10 repelling beads joined by 16 springs

Classical beads a to j move in three dimensions. Each of the springs ab, ai, aj, bc, bh, bj, cd, ci, de, df, dh, ef, eg, fg, gh, ij has the energy r²/2, and each of the 45 pairs of beads adds −ln r, r being their distance. Springs can cross. Enclose the lowest energy E₀.

Bounds are rounded outwards (lower ones down, upper ones up), the best c down, and energies in other dimensions up. Unless stated otherwise, gaps come from the printed bounds.

For any w > 0, −ln r ≥ m(w) − wr²/2 with m = (1 + ln w)/2, and equality at w = 1/r². Giving each pair a weight w leaves Σ m(w) plus a quadratic form in the positions, with the matrix Ω = L − L(w), where L is the springs' graph Laplacian and L(w) that of the weights. So Ω ⪰ 0 proves E₀ ≥ Σ m(w).

Equal weights. The degrees are 3, 4, 3, 4, 3, 3, 3, 3, 3, 3, and det(λ − L) = λ(λ − 4)³(λ³ − 8λ² + 16λ − 6)(λ³ − 12λ² + 44λ − 50). Its lowest nonzero root, 0.48586, must cover the eigenvalue 10w of L(w), so w = 0.04858 (rounded down) and E₀ ≥ −45.56.

Paths. There are 16, 14, 10, 5 pairs at graph distances D = 1, 2, 3, 4. Try w = c/D². By Cauchy–Schwarz a pair's r² is at most D times the sum of r² along a shortest path, so it loads each spring there by c/D, shared equally among such paths. The loads, divided by c, are
bh cd: 1 + 4/2 + 5/3 + (5/2)/4 = 5.2917
ci gh: 1 + (7/3)/2 + (19/6)/3 + (5/3)/4 = 3.6389
bc dh: 1 + (7/3)/2 + (11/6)/3 + (7/6)/4 = 3.0694
ab bj de df: 1 + (11/6)/2 + (23/12)/3 + (5/3)/4 = 2.9722
ai eg fg ij: 1 + (5/6)/2 + (7/12)/3 + (2/3)/4 = 1.7778
aj ef: 1
Loads up to 1 keep Ω ⪰ 0, so c ≈ 0.1890. The unrounded c gives m ≈ −0.33307, −1.02621, −1.43168, −1.71936 and E₀ ≥ −42.61. Testing Ω directly allows c = 0.2801, for −33.76.

Free weights. E is convex in the Gram matrix of the beads, so its minimum in 9 dimensions is easy to find, and its unrounded distances give the best w, here rounded down.
pairs | D | r | w | m | r in 3D
ab bj de df | 1 | 1.725 | 0.335 | −0.04681 | 1.73
ai eg fg ij | 1 | 1.160 | 0.743 | 0.35147 | 1.16
aj ef | 1 | 0.873 | 1.31 | 0.63501 | 0.87
bc dh | 1 | 1.351 | 0.547 | 0.19835 | 1.35
bh cd | 1 | 2.660 | 0.141 | −0.47950 | 2.66
ci gh | 1 | 2.048 | 0.238 | −0.21774 | 2.05
ac cj eh fh | 2 | 2.670 | 0.14 | −0.48306 | 2.67
ah ce cf hj | 2 | 4.351 | 0.0528 | −0.97062 | 4.35
bd | 2 | 3.559 | 0.0789 | −0.76979 | 3.56
bg di | 2 | 4.706 | 0.0451 | −1.04944 | 4.71
bi dg | 2 | 1.693 | 0.349 | −0.02634 | 1.69
ch | 2 | 2.264 | 0.195 | −0.31738 | 2.26
ad be bf dj | 3 | 5.182 | 0.0372 | −1.14572 | 5.18
ag ei fi gj | 3 | 6.390 | 0.0244 | −1.35659 | 6.39
cg hi | 3 | 4.129 | 0.0586 | −0.91851 | 4.13
ae af ej fj | 4 | 6.827 | 0.0214 | −1.42218 | 6.80–6.85
gi | 4 | 6.112 | 0.0267 | −1.31155 | 6.11
Ω has the diagonal 0.315, 2.095, 1.435, 2.095, 0.315, 0.315, 0.748, 1.435, 0.748, 0.315, and exact elimination finds only the positive pivots 0.315, 0.690, 1.34, 1.53, 0.03, 0.009, 0.06, 0.002, 0.004. So E₀ ≥ −26.410. Weights of 14 digits (<0.01 s) give −26.371009, and with the best of 150 descents in 3D,
−26.371009 ≤ E₀ ≤ −26.370942.

Relative to the spring energy, which the virial theorem fixes at 22.5, the gap is 85% with equal weights, 72% with paths, 33% with the best c and 0.00030% with free weights. The relaxed optimum spans 4 dimensions (numerically), with Σx² = 71.2, 2.55, 0.381, 0.381 along its principal axes. The trial has Σx² = 71.2, 2.55, 0.762. Of the gap, from unrounded values, under 0.1% is the quadratic form Ω, and the tangents lose over 99.9%, led by the row of ae (over 99.9%). The best energies found in 1D (−23.4517) and in 2D (−26.1348) obey the same bound.